A one-dimensional cluster A₂B₂ with contact forces

The real line holds two bosons A of mass 1 and two bosons B of mass 3. H = Σpᵢ²/2mᵢ + Σgᵢⱼδ(xᵢ − xⱼ) over six pairs (ħ = 1), where g(AA) = −3, g(AB) = −3 and g(BB) = 1. Is A₂B₂ stable, and where is the bottom E of its spectrum?

Decimal bounds, including those on the margin of stability, are rounded outwards (lower ones down, upper ones up). Percentages come from the printed bounds.

A pair of reduced mass μ has the cusp exp(−κ|x|), with κ = −μg: κ(AA) = 3 × 1/2 = 3/2, κ(AB) = 3 × 3/4 = 9/4 and κ(BB) = −1 × 3/2 = −3/2. So A₂ is bound at −½ × 3/2 × 3 = −9/4 and AB is bound at −½ × 9/4 × 3 = −27/8.

Hall–Post: the internal kinetic energy is the sum of the pairs' relative ones with weights (mᵢ + mⱼ)/8, and each weight divides that pair's energy. Dropping the BB repulsion leaves E ≥ −(9/4)/(1/4) − 4 × (27/8)/(1/2) = −36.

Barta: E is at least the least Hψ/ψ of any positive ψ. The product ψ of the six cusps cancels every δ, and decays in each gap at the rate a = Σκ of the pairs spanning it. With vᵢ = −∂ᵢ ln ψ/mᵢ, the four orderings up to reflection have
ordering | a | v | Hψ/ψ = −Σ½mv² | probability
AABB | 6, 9, 3 | −6, −3, 2, 1 | −18 − 9/2 − 6 − 3/2 = −30 | 2/11
ABAB | 6, 9/2, 3 | −6, 1/2, 3/2, 1 | −18 − 3/8 − 9/8 − 3/2 = −21 | 4/11
ABBA | 6, 9/2, 6 | −6, 1/2, −1/2, 6 | −18 − 3/8 − 3/8 − 18 = −147/4 | 1/11
BAAB | 3, 9/2, 3 | −1, −3/2, 3/2, 1 | −3/2 − 9/8 − 9/8 − 3/2 = −21/4 | 4/11
The least value, in ABBA, proves E ≥ −147/4 = −36.7500. The probabilities go as 1/Πa, halved for ABBA and BAAB with no separate mirror image, and averaging gives E ≤ −807/44 ≤ −18.3409.

The v need not be a gradient. Squaring ∂ᵢ + mᵢvᵢ proves E ≥ −max Σ½mv² whenever the separation speeds of two neighbours, before and after their exchange, add up to at least −2g: 6 for AA, 6 for AB and −2 for BB. The optimum rounds to this, with v reversed and negated in mirror images.
ordering | v | Σ½mv²
AABB | −5.36, −2.36, 1.78, 0.78 | 22.8148
ABAB | −5.5, −0.62, 1.24, 2.05 | 22.77415
ABBA | −4.69, 0.5, −0.5, 4.69 | 22.7461
BAAB | −2.62, −1.5, 1.5, 2.62 | 22.8432
In ABAB, for instance, AB has 4.88 + 1.12 = 6 with BAAB, BA has 1.86 + 4.14 = 6 with AABB and AB has 0.81 + 5.19 = 6 with ABBA. Hence E ≥ −22.8432.

For an upper bound, let the rate in a gap depend freely on the two groups that it separates: a = 5.5 for A–AB₂, 5 for B–A₂B, 8.5 for A₂–B₂ and 6.2 for AB–AB.
ordering | probability, rounded to sum to 1 | v | Σ½mv² | contacts Σga
AABB | 0.2668 | −5.5, −3, 7/6, 5/3 | 25.83 | −16.5 − 25.5 + 5 = −37
ABAB | 0.3658 | −5.5, −7/30, 1.2, 5/3 | 20.09 | −16.5 − 18.6 − 15 = −50.1
ABBA | 0.1662 | −5.5, −7/30, 7/30, 5.5 | 30.41 | −16.5 + 6.2 − 16.5 = −26.8
BAAB | 0.2012 | −5/3, −1.2, 1.2, 5/3 | 9.773 | −15 − 18.6 − 15 = −48.6
The unrounded entries give E ≤ −21.1649, and sums of 3, 8 and 24 such functions, with identical particles told apart and then symmetrized, give −21.4758, −21.6560 and −21.6898 (1.2 s).

Against E ≤ −21.6898, relative gaps are 66% for Hall–Post, 69% for Barta and 5.1% for the unrounded v, whose bound is −22.7893 (10 ms). Dropping the BB repulsion lowers that to −24.751. Uncertified, the optimum's multipliers (and the trial state) give probability 0.338 (0.369) to ABAB, 0.323 (0.286) to AABB and 0.221 (0.179) to ABBA, the trial state's three likeliest orderings, while ⟨δ⟩ is 2.84 (2.75) for AA, 3.21 (3.10) for AB and 1.47 (2.13) for BB.

The same bound on the fragments gives thresholds of at least −12.0136 for B + A₂B, at least −7.3760 for A + AB₂, −27/4 for AB + AB and −9/4 for A₂ + B₂. So A₂B₂ is stable, by at least 9.6762, or about 45% of |E|.